Casimir inequalities for a spin-(1, 1, ½, ½) Heisenberg strip with four sites, one triangle, one pentagon and one pendant spin per cell

Each cell n ∈ ℤ has spins aₙ, bₙ, cₙ and dₙ of lengths 1, 1, ½ and ½ (ħ = 1), and

H = Σₙ [4 (aₙ·bₙ + bₙ·dₙ + dₙ·bₙ₊₁) + 3 (aₙ·aₙ₊₁ + bₙ·cₙ + dₙ·dₙ₊₁)].

Bound the ground-state energy per cell, e, in exact rationals by adding angular momenta.

Bounds and percentage ranges are rounded outwards (lower ends down, upper ends up), but a fraction's decimal after ≈ is rounded to the nearest. The gap and percentages come from the printed bounds.

Averaged over n, let x = ⟨aₙ·bₙ⟩, y = ⟨aₙ·aₙ₊₁⟩, z = ⟨bₙ·cₙ⟩, u = ⟨bₙ·dₙ + dₙ·bₙ₊₁⟩/2 and v = ⟨dₙ·dₙ₊₁⟩, so that e = 4x + 3y + 3z + 8u + 3v. A block here is two groups of spins, with one coupling inside each and one between them. The pairs in a group of total length A add up to [A(A + 1) − Σs(s + 1)]/2, and groups of lengths A ≥ B have a scalar product in [−B(A + 1), AB]. A block's lowest level, averaged over its images under the lattice's symmetries, is a linear inequality on the means, and a linear program combines these.

Single bonds give x ≥ −2, y ≥ −2, z ≥ −1, u ≥ −1 and v ≥ −3/4, so e ≥ −8 − 6 − 3 − 8 − 9/4 = −109/4 = −27.25.

Blocks of three spins:
- a₁·(b₁ + a₂) ≥ −1×(2 + 1), so x + y ≥ −3 (the last optimum had −4).
- b₁·(a₁ + c₁) ≥ −1×(3/2 + 1), so x + z ≥ −5/2 (was −3).
- d₁·(b₁ + b₂) ≥ −½×(2 + 1), so u ≥ −3/4 (was −1).
- With d₁ + d₂ of length 0 or 1, b₂·(d₁ + d₂) + 2 d₁·d₂ is at least 0 − 3/2 = −3/2 or −2 + 1/2 = −3/2, so u + v ≥ −3/4 (was −7/4).
Then e = 3(x + y) + (x + z) + 2z + 5u + 3(u + v) ≥ −9 − 5/2 − 2 − 15/4 − 9/4 = −39/2 = −19.5. An optimal point is x = −3/2, y = −3/2, z = −1, u = −3/4, v = 0.

Blocks of four spins:
- a₂·(a₁ + b₂ + a₃) ≥ −1×(3 + 1), so x + 2y ≥ −4 (was −9/2).
- b₁·(a₁ + c₁ + d₁) ≥ −1×(2 + 1), so x + z + u ≥ −3 (was −13/4).
Then e = (3/2)(x + 2y) + (5/2)(x + z + u) + (1/2)z + (5/2)u + 3(u + v) ≥ −6 − 15/2 − 1/2 − 15/8 − 9/4 = −145/8 = −18.125. An optimal point is x = −5/4, y = −11/8, z = −1, u = −3/4, v = 0.

Blocks of five spins:
- b₂·(d₁ + a₂ + c₂ + d₂) ≥ −1×(5/2 + 1), so x + z + 2u ≥ −7/2 (was −15/4).
Then e = (3/2)(x + 2y) + (5/2)(x + z + 2u) + (1/2)z + 3(u + v) ≥ −6 − 35/4 − 1/2 − 9/4 = −35/2 = −17.5. An optimal point is x = −1, y = −3/2, z = −1, u = −3/4, v = 0. Such blocks of six gain nothing in x, y, z, u and v alone.

Bring in the uncoupled p = ⟨cₙ·dₙ + dₙ·cₙ₊₁⟩/2 and q = ⟨aₙ·dₙ + dₙ·aₙ₊₁⟩/2, which must cancel in the end:
- With d₁ + b₂ of length ½ or 3/2, (d₁ + b₂)·(a₂ + c₂ + d₂) + 2 d₁·b₂ is at least −3/2 − 2 = −7/2 or −9/2 + 1 = −7/2, so x + z + 3u + v + p + q ≥ −7/2.
- With a₁ + a₂ of length 0, 1 or 2, −2 d₁·(a₁ + a₂) + a₁·a₂ is at least 0 − 2 = −2, −1 − 1 = −2 or −2 + 1 = −1, so y − 4q ≥ −2.
- With d₁ + d₂ of length 0 or 1, −2 c₂·(d₁ + d₂) + d₁·d₂ is at least 0 − 3/4 = −3/4 or −1 + 1/4 = −3/4, so v − 4p ≥ −3/4.
Then e = (6/5)(x + 2y) + (2/5)(x + z + 2u) + (12/5)(x + z + 3u + v + p + q) + (3/5)(y − 4q) + (1/5)z + (3/5)(v − 4p) ≥ −24/5 − 7/5 − 42/5 − 6/5 − 1/5 − 9/20 = −329/20 = −16.45. An optimal point is x = −6/5, y = −7/5, z = −1, u = −13/20, v = 1/4, p = 1/4, q = 3/20.

Bring in the uncoupled r = ⟨aₙ·cₙ⟩, which must cancel in the end:
- With d₁ + b₂ + d₂ of length 0, 1 or 2, 2 (a₂ + c₂)·(d₁ + b₂ + d₂) + 5 (d₁·b₂ + d₁·d₂ + b₂·d₂) is at least 0 − 35/4 = −35/4, −5 − 15/4 = −35/4 or −9 + 25/4 = −11/4, so 2x + 2z + 10u + 5v + 4p + 4q ≥ −35/4.
- With d₁ + a₂ + c₂ + d₂ of length ½, 3/2 or 5/2, 5 b₂·(d₁ + a₂ + c₂ + d₂) + 2 (d₁·a₂ + d₁·c₂ + d₁·d₂ + a₂·c₂ + a₂·d₂ + c₂·d₂) is at least −5 − 7/2 = −17/2, −25/2 − 1/2 = −13 or −35/2 + 9/2 = −13, so 5x + 5z + 10u + 2v + 4p + 4q + 2r ≥ −13.
- With d₁ + b₂ + d₂ of length 0, 1 or 2, a₂·(d₁ + b₂ + d₂) + 2 (d₁·b₂ + d₁·d₂ + b₂·d₂) is at least 0 − 7/2 = −7/2, −2 − 3/2 = −7/2 or −3 + 5/2 = −1/2, so x + 4u + 2v + 2q ≥ −7/2.
- a₂·(a₁ + a₃) ≥ −1×(2 + 1), so y ≥ −3/2.
- With d₁ + a₂ + d₂ of length 0, 1 or 2, −4 c₂·(d₁ + a₂ + d₂) + d₁·a₂ + d₁·d₂ + a₂·d₂ is at least 0 − 7/4 = −7/4, −2 − 3/4 = −11/4 or −4 + 5/4 = −11/4, so v − 8p + 2q − 4r ≥ −11/4.
Then e = (7/8)(x + 2y) + (1/4)(2x + 2z + 10u + 5v + 4p + 4q) + (1/2)(5x + 5z + 10u + 2v + 4p + 4q + 2r) + (1/8)(x + 4u + 2v + 2q) + (5/16)y + (15/16)(y − 4q) + (1/4)(v − 4p) + (1/4)(v − 8p + 2q − 4r) ≥ −7/2 − 35/16 − 13/2 − 7/16 − 15/32 − 15/8 − 3/16 − 11/16 = −507/32 ≈ −15.8438. An optimal point is x = −1, y = −3/2, z = −19/32, u = −23/32, v = 1/16, p = 13/64, q = 1/8, r = 23/64.

All two-group blocks of up to six among nine consecutive spins (ordered a₁, b₁, c₁, d₁, a₂, …), with 23 unknowns, give e ≥ −15.4134 from 18 inequalities, a separate certificate that is not printed. The uncoupled p, q and r were picked with hindsight, by trying subsets of the means in this program's certificate.

From above, take products of blocks in which two groups at full length are coupled to their least total spin. The projection theorem gives the moments, and a bond between blocks has their product. Periods of 1 and 2 cells were searched.
- Single spins, repeated every two cells: point a₁, c₁, d₁, b₂ up and b₁, a₂, c₂, d₂ down. Then x = −1, y = −1, z = −1/2, u = (−2×1/2 + 2×1/2)/4 = 0 and v = −1/4, so e ≤ −37/4 = −9.25.
- Pairs, repeated every two cells: couple b₂ with d₁ to total spin ½, pointing up, so that ⟨d₁·b₂⟩ = −1, ⟨bᶻ₂⟩ = 2/3 and ⟨dᶻ₁⟩ = −1/6; likewise b₃ with d₂, pointing down; point a₁, c₁ up and a₂, c₂ down. Then x = −2/3, y = −1, z = −1/3, u = (2×1/9 − 2×1)/4 = −4/9 and v = −1/36, so e ≤ −371/36 ≈ −10.3056.
- Up to five spins, repeated every two cells: couple a₁ + c₁ + d₁ (spin 2) with b₁ to total spin 1, pointing up, so that, for example, ⟨a₁·b₁⟩ = −3/2, ⟨b₁·c₁⟩ = −3/4, ⟨aᶻ₁⟩ = 3/4, ⟨cᶻ₁⟩ = 3/8 and ⟨bᶻ₁⟩ = −1/2; likewise a₂ + c₂ + d₂ with b₂, pointing down. Then x = −3/2, y = −9/16, z = −3/4, u = (−2×3/4 + 2×3/16)/4 = −9/32 and v = −9/64, so e ≤ −807/64 ≈ −12.6094.

Numerically, locally translation-invariant density matrices on 9 spins certify e ≥ −14.439 (2 s for the best cluster tried), and a matrix-product state of bond dimension 32 certifies e ≤ −13.901 (1 s). The gap between the rational bounds −15.4134 (from all two-group blocks) and −807/64 is 2.804, about 20% of |e| ≈ 13.901. By the numerical bounds, the rational lower bound's own error is 34 to 54% of that gap.

The matrix-product state has x = −1.2147, y = −1.0594, z = −0.8320, u = −0.3603, v = −0.1618, p = 0.1053, q = 0.1039 and r = 0.4466 (uncertified). Its excess over −507/32, which includes its own error, is the sum of each inequality's slack times its multiplier:

inequality | slack | multiplier | product
x + 2y ≥ −4 | 0.6665 | 7/8 | 0.5832
2x + 2z + 10u + 5v + 4p + 4q ≥ −35/4 | 1.0814 | 1/4 | 0.2704
5x + 5z + 10u + 2v + 4p + 4q + 2r ≥ −13 | 0.5699 | 1/2 | 0.2850
x + 4u + 2v + 2q ≥ −7/2 | 0.7283 | 1/8 | 0.0910
y ≥ −3/2 | 0.4406 | 5/16 | 0.1377
y − 4q ≥ −2 | 0.5250 | 15/16 | 0.4922
v − 4p ≥ −3/4 | 0.1670 | 1/4 | 0.0418
v − 8p + 2q − 4r ≥ −11/4 | 0.1672 | 1/4 | 0.0418

These products, from the rounded means, add up to 1.9431.

With coupling J on the y, z and v bonds, e = 4x + Jy + Jz + 8u + Jv. Keep to coupled pairs. Other blocks then matter too:
- b₂·(d₁ + a₂ + d₂) ≥ −1×(2 + 1), so x + 2u ≥ −3.
- d₂·(d₁ + d₃) ≥ −½×(1 + 1), so v ≥ −1/2.

J | optimal x, y, z, u, v | e ≥
0 to 8/3 | −3/2, −5/4, −1/2, −3/4, 0 | −12 − (7/4)J
8/3 to 8 | −1, −3/2, −1, −3/4, 0 | −10 − (5/2)J
8 to 16 | −1, −3/2, −1, −1/4, −1/2 | −6 − 3J